The transverse-field Ising model on an 8-site fragment of the face-centred cubic lattice, at Γ = 1

With Pauli matrices on 8 sites, H = C − Γ Σ Xᵢ and C = Σ J ZᵢZⱼ over 16 bonds:
J = −1 on 1–2, 2–3, 2–4, 2–5, 2–6, 3–4, 3–5, 3–7, 3–8, 4–6, 4–7, 4–8, 5–6, 5–8, 6–8, 7–8
Bound the lowest energy E₀.

Bounds are rounded outwards (lower ones down, upper ones up), and the values g(b) are rounded down before they are summed. Errors come from the printed bounds.

C is least, −16, in 2 configurations, such as all up. So −16 − 8×1 = −24 ≤ E₀ ≤ −16. Give each site half of its bonds' energy, of size at most ½Σ|J|. Xᵢ anticommutes with that, so E₀ ≥ −√(1² + 0.5²) − √(1² + 1.5²) − 2×√(1² + 2²) − 4×√(1² + 2.5²) ≥ −18.164.

No off-diagonal element is positive, so E₀ ≥ min Hψ/ψ over configurations, for any ψ > 0 (Barta). Take ψ = r^(C/2) with r = 0.66. If flipping site i raises C by 2bᵢ, then Hψ/ψ = Σ g(bᵢ) with g(b) = −b/2 − 0.66ᵇ, which is at least −2.626 at b = 5, −2.19 at 4, −1.788 at 3, −1.436 at 2, −1.16 at 1, −1 at 0, −1.016 at −1, −1.296 at −2, −1.979 at −3, −3.271 at −4, −5.486 at −5. The worst configuration at each value of C:
C | configurations | down spins of the worst | Hψ/ψ
−16 | 2 | {} | 4g(5) + 2g(4) + g(3) + g(1) ≥ −17.832
−14 | 2 | {1} | 3g(5) + 2g(4) + 2g(3) + g(−1) ≥ −16.85
−10 | 2 | {7} | g(5) + 2g(4) + 3g(3) + g(1) + g(−3) ≥ −15.509
−8 | 8 | {5} | g(5) + 4g(3) + g(2) + g(1) + g(−4) ≥ −15.645
−6 | 12 | {2} | g(5) + 3g(3) + 2g(2) + g(−1) + g(−5) ≥ −17.364
−4 | 20 | {1,3} | g(4) + 2g(3) + g(2) + 2g(1) + g(−1) + g(−5) ≥ −16.024
−2 | 44 | {5,7} | 2g(3) + g(2) + 3g(1) + g(−3) + g(−4) ≥ −13.742
0 | 54 | {2,7} | g(3) + 2g(2) + 2g(1) + g(−1) + g(−3) + g(−5) ≥ −15.461
2 | 50 | {4,5} | 5g(1) + g(0) + g(−4) + g(−5) ≥ −15.557
4 | 44 | {1,3…7} | 3g(1) + 2g(0) + g(−1) + 2g(−5) ≥ −17.468
6 | 18 | {1,3,4,5,6} | 2g(0) + 4g(−1) + g(−3) + g(−5) ≥ −13.529
So Barta's bound is E₀ ≥ −17.832.

The eigenvector certifies −17.24150 ≤ E₀ ≤ −17.24149. It has mean X ≈ 0.30, and weight ≈ 0.77 on the 2 minima of C. Optimized Barta and Rayleigh bounds, with sizes counted after symmetry, and errors from that upper end relative to the 1.24149 that it gains below −16:
  log ψ ∝ C (1 parameter): −17.805 (45%) and −17.083 (13%)
  a weight per bond (10 parameters): −17.485 (20%) and −17.114 (10%)
  + ZᵢZⱼ at distance 2 (16 parameters): −17.341 (8.0%) and −17.192 (4.0%)
  + all ZᵢZⱼ (18 parameters): −17.331 (7.2%) and −17.194 (3.8%)
  + any function of each bᵢ (30 parameters, 0.1 s): −17.2460 (0.36%) and −17.24062 (0.070%)
Minimizing ⟨H⟩ subject only to ⟨O†O⟩ ≥ 0 needs no enumeration. It gives −17.394 (12%; 60 moments) with O spanned by 1 and single Paulis, −17.394 (12%; 141 moments) with bond ZZ too and −17.2460 (0.36%; 787 moments, 0.7 s) with all bond strings.

The two simple lower bounds at other fields, each retuned:
Γ | anticommutation ≥ | r | Barta ≥ | E₀ ≤
0.25 | −16.17 | 0.49 | −16.21 | −16.08
3 | −29.23 | 0.834 | −27.99 | −26.36
10 | −81.76 | 0.9488 | −81.02 | −80.45